Two-sided Dirac bounds for a muon bound to a hollow Ba nucleus

In the continuum in three dimensions (ħ = c = 1, unit mass), the radial Dirac equations are G′ + κG/r = (1 + E − V)F and F′ − κF/r = (1 − E + V)G, with V = −0.409/2.6 for r < 2.6 and −0.409/r beyond. This models a fixed nucleus with Z = 56, with rounded parameters and no other forces, and mc² is taken as 105.7 MeV. Bound the lowest level above −1 for κ = −1 (1s1/2), κ = −2 (2p3/2) and κ = 1 (2p1/2). Errors are relative to the binding energy 1 − E.

Bounds are rounded outwards (lower ones down, upper ones up). Errors come from the printed numbers.

Eliminating F shows that Q = ∫[(G′ + κG/r)²/(1 + E − V) + (1 − E + V)G²] dr vanishes on an eigenfunction. Its denominator is positive for E > −1, as V ≤ 0. Completing the square with any guess y(r) for −F/G gives Q ≥ ∫(1 + y²)(L − E)G² dr, where L = V + (1 − y² + y′ − 2κy/r)/(1 + y²). So E ≥ inf L. Since Q falls as E rises, any G with Q < 0 at a trial energy under 1 puts a level below it (Talman's minimax). Averages are taken in G². From a simple start, and with coefficients from convex optimization, each step adds the term that does best and can be rounded and proved in interval arithmetic, with near ties going to the shorter formula. A few of the others, picked by rank, are compared with it, using unrounded and uncertified optima. The tables give L at a few radii, the lower bound's error, and the time to round and prove it. Errors are measured from the middle of a validated node count's interval.

Take κ = −1 (1s1/2). As V ≥ −0.409/r, E ≥ √(1 − 0.409²) ≥ 0.9125 (51%).
1. With y = 0.2, L = V + (0.96 + 0.4/r)/1.04 ≥ 0.9136, tightest at r ≈ 2.6.
2. Adding r/(25 + r²) removes 66% of the error. That gain would be 98% as large with e^(−0.5r) and 25% with r/(5 + r). The constant drops out. With y = 1.5r/(25 + r²), y′ + 2y/r = 1.5(75 + r²)/(25 + r²)² and L ≥ 0.9326, tightest at r ≈ 2.6 and 5.4.
A node count gives 0.9422019 < E < 0.9422020.
step | L(1) | L(2.6) | L(4.8) | L(8) | L(10) | error | time
1 | 1.1504 | 0.9137 | 0.9180 | 0.9200 | 0.9206 | 49% | 20 ms
2 | 1.0041 | 0.9328 | 0.9332 | 0.9390 | 0.9473 | 17% | 50 ms
G = r e^(−0.26r) has ⟨V⟩ ≈ −0.089096 and ⟨0.26²/(1.9442 − V)⟩ ≈ 0.033260, whose sum is below −0.0558, so E ≤ 0.9442 (3.5%). G = r e^(−0.359√(r² + 16)) has ⟨V⟩ ≈ −0.09338025 and ⟨(0.359r/√(16 + r²))²/(1.94227 − V)⟩ ≈ 0.03565005, whose sum is below −0.05773, so E ≤ 0.94227 (0.12%). The Schrödinger equation gives about 0.942564, rest mass included, which these bounds exclude even without the node count.

Take κ = −2 (2p3/2). As V ≥ −0.409/r, E ≥ √(1 − (0.409/2)²) ≥ 0.97886 (1.1%).
1. With y = 0.10334, y′ + 4y/r = 0.41336/r and L ≥ 0.97886, tightest at r ≈ 2.6.
A node count gives 0.97908338 < E < 0.97908339.
step | L(3) | L(6.8) | L(11) | L(18) | L(30) | error | time
1 | 0.97886 | 0.97887 | 0.97887 | 0.97887 | 0.97887 | 1.1% | 10 ms
G = r² e^(−0.2r) has ⟨V⟩ ≈ −0.04069713 and ⟨0.2²/(1.97911 − V)⟩ ≈ 0.01980618, whose sum is below −0.02089, so E ≤ 0.97911 (0.13%). G = r² e^(−0.206√(r² + 1.44)) has ⟨V⟩ ≈ −0.041530210 and ⟨(0.206r/√(1.44 + r²))²/(1.9790899 − V)⟩ ≈ 0.020620076, whose sum is below −0.0209101, so E ≤ 0.9790899 (0.031%).

Take κ = 1 (2p1/2).
1. With y = −1.39/r + 0.099, y′ − 2y/r = 4.17/r² − 0.198/r and L ≥ 0.97776, tightest at r ≈ 10.
2. Adding r/(25 + r²) removes 46% of the error. That gain would be 87% as large with r/√(100 + r²). With y = −1.373/r + 0.1047 − 0.1r/(25 + r²), y′ − 2y/r = 4.119/r² − 0.2094/r + 0.1(25 + 3r²)/(25 + r²)² and L ≥ 0.97809, tightest at r ≈ 20.
3. Adding r e^(−2r) removes 36% of the error. That gain would be 40% as large with e^(−2r). With y = −1.393/r + 0.1041 − 0.08r/(25 + r²) − 0.555r e^(−2r), y′ − 2y/r = 4.179/r² − 0.2082/r + 0.08(25 + 3r²)/(25 + r²)² + 0.555(1 + 2r)e^(−2r) and L ≥ 0.97823, tightest at r ≈ 2.6 and 8.6.
A node count gives 0.9784756 < E < 0.9784757.
step | L(3) | L(6.5) | L(11) | L(17) | L(30) | error | time
1 | 0.98007 | 0.97839 | 0.97777 | 0.97813 | 0.97887 | 3.3% | 80 ms
2 | 0.97913 | 0.97815 | 0.97810 | 0.97809 | 0.97810 | 1.8% | 0.2 s
3 | 0.97989 | 0.97826 | 0.97824 | 0.97824 | 0.97828 | 1.1% | 0.3 s
G = r² e^(−0.21r) has ⟨V⟩ ≈ −0.04269444 and ⟨(3/r − 0.21)²/(1.978501 − V)⟩ ≈ 0.02119482, whose sum is below −0.021499, so E ≤ 0.978501 (0.12%). G = r² e^(−0.213√(r² + 1.44)) has ⟨V⟩ ≈ −0.04289171 and ⟨(3/r − 0.213r/√(1.44 + r²))²/(1.978489 − V)⟩ ≈ 0.02138034, whose sum is below −0.021511, so E ≤ 0.978489 (0.062%).

Without the node counts, the best bounds above put E(−2) − E(−1) between 3.8 and 5.0 MeV, and E(1) − E(−2) between −0.091 and −0.039 MeV, which fixes the sign of this spin–orbit splitting.